Low levels of the Hellmann pseudopotential, bounded by tangent power laws

In the continuum in three dimensions, H = −½∇² + V(r) in atomic units, with V(r) = −1/r + 0.5e^(−0.5r)/r. A level (n,ℓ) has n radial nodes and angular momentum ℓ. Bound (0,0), (0,1), (0,2), (1,1), (2,0), (1,2), (0,4), (2,1) and (1,3), with errors relative to each level's binding energy.

Bounds are rounded outwards (lower ones down, upper ones up). Errors and gaps come from the printed numbers.

Here V′ = 1/r² − 0.25(2 + r)e^(−0.5r)/r² is positive, and V″ = 0.125(8 + 4r + r²)e^(−0.5r)/r³ − 2/r³. If V is a convex function of h(r), each tangent c + a h lies below V and bounds every level from below, by min–max. Concavity gives upper bounds. Any contact radius t is valid. The tables round the best t, and give the tangent's a and c, the level in the potential a h, and the bound that results. Errors are measured from the middle of the node count's intervals, in the last table.

For h = −1/r, rV″ + 2V′ = 0.125e^(−0.5r) is positive, so V is convex in h. Then a = 1 − 0.25(2 + t)e^(−0.5t) and c = −0.25e^(−0.5t). The Coulomb levels give E ≥ c − 0.5a²/N², with N = n + ℓ + 1. This is best where t³V′ = t − 0.25t(2 + t)e^(−0.5t) equals N².
level | N | t | a | c | level of a h | lower | error
(0,0) | 1 | 1.66 | 0.6010 | −0.1090 | −0.1806 | −0.290 | 6.9%
(0,1) | 2 | 4.7 | 0.84026 | −0.02384 | −0.08825 | −0.1121 | 5.7%
(0,2) | 3 | 9.3 | 0.97299 | −0.00239 | −0.05259 | −0.0550 | 2.1%
(1,1) | 3 | 9.3 | 0.97299 | −0.00239 | −0.05259 | −0.0550 | 9.4%
(2,0) | 3 | 9.3 | 0.97299 | −0.00239 | −0.05259 | −0.0550 | 19%
(1,2) | 4 | 16 | 0.99849 | −0.000084 | −0.031156 | −0.03124 | 2.5%
(0,4) | 5 | 25 | 0.9999748 | −0.00000093 | −0.01999899 | −0.0200000 | 0.030%
(2,1) | 4 | 16 | 0.9985 | −0.00008 | −0.03116 | −0.0313 | 7.8%
(1,3) | 5 | 25 | 0.999975 | −0.0000009 | −0.0199990 | −0.020000 | 0.39%

For h = r², rV″ − V′ = 0.125(12 + 6r + r²)e^(−0.5r)/r² − 3/r² is negative, so V is concave in h. Then a = 0.5/t³ − 0.125(2 + t)e^(−0.5t)/t³ and c = 0.125(6 + t)e^(−0.5t)/t − 1.5/t. The oscillator gives E ≤ c + M√(0.5a), with M = 4n + 2ℓ + 3. This is best where t³V′ = t − 0.25t(2 + t)e^(−0.5t) equals 0.25M².
level | M | t | a | c | level of a h | upper | error
(0,0) | 3 | 3.1 | 0.01224 | −0.4060 | 0.2347 | −0.171 | 37%
(0,1) | 5 | 6.8 | 0.001473 | −0.2127 | 0.1357 | −0.077 | 27%
(0,2) | 7 | 12.3 | 0.000266643 | −0.12155 | 0.08083 | −0.0407 | 24%
(1,1) | 9 | 20 | 0.000062484 | −0.07499 | 0.05031 | −0.0246 | 51%
(2,0) | 11 | 30 | 0.00001852 | −0.05000 | 0.03347 | −0.0165 | 64%
(1,2) | 11 | 30 | 0.00001852 | −0.05000 | 0.03347 | −0.0165 | 46%
(0,4) | 11 | 30 | 0.00001852 | −0.05000 | 0.03347 | −0.0165 | 17%
(2,1) | 13 | 42 | 6.749×10⁻⁶ | −0.03571 | 0.02388 | −0.0118 | 59%
(1,3) | 13 | 42 | 6.749×10⁻⁶ | −0.03571 | 0.02388 | −0.0118 | 41%

For h = −1/√r, rV″ + 3V′/2 = 0.125(2 + r + r²)e^(−0.5r)/r² − 0.5/r² is negative, so V is concave in h. Then a = 2/√t − 0.5(2 + t)e^(−0.5t)/√t and c = 1/t − 0.5(1 + t)e^(−0.5t)/t. By scaling, E ≤ c + 0.5ε(2a)^(4/3), where ε is a node-count bound for −∇² − 1/√r.
level | ε | t | a | c | level of a h | upper | error
(0,0) | −0.43804 | 1.99 | 0.8949 | 0.2248 | −0.4759 | −0.251 | 7.5%
(0,1) | −0.28661 | 5.2 | 0.75980 | 0.14803 | −0.25036 | −0.1023 | 3.5%
(0,2) | −0.2215 | 9.9 | 0.62225 | 0.09711 | −0.14825 | −0.0511 | 5.1%
(1,1) | −0.2098 | 11.5 | 0.583433 | 0.08523 | −0.12887 | −0.0436 | 13%
(2,0) | −0.19755 | 13.7 | 0.538096 | 0.07242 | −0.10893 | −0.0365 | 21%
(1,2) | −0.17681 | 19.1 | 0.45746 | 0.05232 | −0.07852 | −0.0262 | 14%
(0,4) | −0.15917 | 26 | 0.39223 | 0.038460 | −0.057578 | −0.01911 | 4.4%
(2,1) | −0.16941 | 22 | 0.42636 | 0.04545 | −0.06849 | −0.0230 | 21%
(1,3) | −0.15423 | 29 | 0.37139 | 0.03448 | −0.05187 | −0.0173 | 13%

A validated node count gives the true levels. They are shown with the gap between the best bounds above, the uncertified mean radius, and the local power 1 + rV″/V′ there:
level | E between | envelope gap | ⟨r⟩ | power
(0,0) | −0.2713 and −0.2712 | 14% | 2.42 | −0.67
(0,1) | −0.10602 and −0.10601 | 9.2% | 6.00 | −0.75
(0,2) | −0.05386 and −0.05385 | 7.2% | 11.0 | −0.94
(1,1) | −0.05026 and −0.05025 | 23% | 13.9 | −0.98
(2,0) | −0.04609 and −0.04608 | 40% | 16.2 | −0.99
(1,2) | −0.030488 and −0.030487 | 17% | 21.6 | −1.00
(0,4) | −0.01999405 and −0.01999404 | 4.5% | 27.5 | −1.00
(2,1) | −0.02903 and −0.02902 | 29% | 24.8 | −1.00
(1,3) | −0.0199224 and −0.0199223 | 14% | 31.7 | −1.00

Of the eight steps between these levels in order of energy, the envelopes prove (0,0) < (0,1), (0,1) < (0,2), (2,0) < (1,2) and (2,1) < (0,4). Convexity in −1/r itself (Baumgartner–Grosse–Martin) puts (1,1) above (0,2), (2,0) above (1,1), (2,1) above (1,2) and (1,3) above (0,4), in fact by 0.0036, 0.0042, 0.0015 and 0.000072. Concavity in r² puts (2,0) below (1,2), (1,2) below (0,4) and (2,1) below (1,3), in fact by 0.016, 0.010 and 0.0091.